A donor in a square quantum well in a strong magnetic field

A unit charge sits at the origin, and the electron is kept to −0.25 < z < 0.25 by hard walls, with no image forces. In effective atomic units the nonrelativistic electron has H = ½(p + A)² − 100 − 1/r, with A = 100(−y, x, 0), so B = 200, and the lowest Landau level is at 0. In the 3D continuum, enclose E, the lowest level with L_z = −2.

Bounds, including those on constants and percentages, are rounded outwards (lower ones down, upper ones up), as are the least and greatest depths. Gaps and percentages come from the printed numbers.

Binding is measured from the empty well's lowest level, 2π² ≈ 19.73921.

The Landau level n costs 200n. Let Vₙ(z) be the attraction's element between levels 0 and n. A unit charge at the origin has V₀ = 10·[(3 − 4ζ² + 4ζ⁴)g + 6ζ − 4ζ³]/8, with ζ = 10·|z| and g = √π exp(ζ²) erfc ζ. That peaks at (3/8)√(100π) ≤ 6.65, where (Vₙ/V₀)² = 1/12, 3/128 and 5/512 for n = 1, 2, 3, and falls as 1/|z| − 0.015/|z|³. On n ≥ 1, a computed matrix norm gives 1/r ≤ 0.53n√B, so the attraction and E use at most 0.53/√200 + 19.740/200 ≤ 0.14 of those levels' cost. Completing the square on them puts E between the lowest levels of the 1D wells V₀ and
  W = V₀ + Y/0.86,  Y = Σ Vₙχₙ over all n ≥ 1.
Freezing z gives χₙ = Vₙ/(200n), and Schur's test allows the smoothed χₙ = (200n + ½p_z²)⁻¹Vₙ, taken on the whole line. The table's Y is summed from unrounded Vₙ.
z | axial attraction | V₀ | V₁ | V₂ | frozen Y | smoothed Y
0 | ∞ | 6.65 | 1.92 | 1.0 | 0.022 | 0.018
0.05 | 20.0 | 6.19 | 1.57 | 0.73 | 0.014 | 0.013
0.1 | 10.0 | 5.34 | 1.04 | 0.39 | 0.0059 | 0.0060
0.2 | 5.00 | 3.86 | 0.425 | 0.097 | 9.3e-4 | 0.0011

The nodes of u″ = −q²u, q² = 2(depth + ε), count the levels below ε. Take ε = 13.85 with the frozen W's greatest depth in each step, and ε = 14.15 with V₀'s least. Start from u′(0) = 0, by symmetry, and carry q and u′/u unrounded.
z | greatest | q | final u′/u | least | q | final u′/u
0 to 0.02 | 6.68 | 6.41 | −0.826 | 6.56 | 6.44 | −0.833
0.02 to 0.04 | 6.59 | 6.39 | −1.68 | 6.33 | 6.40 | −1.68
0.04 to 0.055 | 6.36 | 6.36 | −2.34 | 6.11 | 6.37 | −2.35
0.055 to 0.068 | 6.14 | 6.32 | −2.95 | 5.9 | 6.33 | −2.97
0.068 to 0.083 | 5.92 | 6.29 | −3.71 | 5.63 | 6.29 | −3.73
0.083 to 0.1 | 5.66 | 6.25 | −4.68 | 5.33 | 6.24 | −4.69
0.1 to 0.11 | 5.36 | 6.20 | −5.31 | 5.16 | 6.21 | −5.33
0.11 to 0.13 | 5.18 | 6.17 | −6.80 | 4.83 | 6.16 | −6.82
0.13 to 0.15 | 4.85 | 6.12 | −8.75 | 4.52 | 6.11 | −8.78
0.15 to 0.18 | 4.54 | 6.06 | −13.4 | 4.1 | 6.04 | −13.5
0.18 to 0.25 | 4.12 | 5.99 | −19600 | 3.32 | 5.91 | 15900 (after a node)
With 0 and 1 nodes in z > 0, 13.85 ≤ E ≤ 14.15.

With fine steps, and χ₁ to χ_N smoothed and used in the trial f(z)(|0⟩ + Σχₙ|n⟩):
N | lower | upper | gap/binding | seconds
0 | 13.980 | 13.994 | 0.24% | 0.1
1 | 13.9814 | 13.9852 | 0.066% | 0.1
3 | 13.9815 | 13.9839 | 0.042% | 0.1
10 | 13.9816 | 13.9838 | 0.038% | 0.1
40 | 13.9816 | 13.9838 | 0.038% | 0.1
Relative gaps use the electron's binding energy at the best upper bound, 5.75541. The adiabatic approximation, which keeps V₀ alone, has its level between 13.9935 and 13.9937. So the fine steps account for a gap of at most 0.0035%, and that approximation misses between 0.16% and 0.22% of the binding.

The adiabatic state has ⟨V₀⟩ ≈ 5.75 and √⟨z²⟩ ≈ 0.0899 (uncertified), and rms distance from the axis √(6/200) ≈ 0.173.

Varying B:
B | lower | upper
200 | 13.9816 | 13.9838
600 | 11.06277 | 11.06351
1400 | 8.32605 | 8.32664
3000 | 5.55356 | 5.55423
6000 | 2.80457 | 2.80539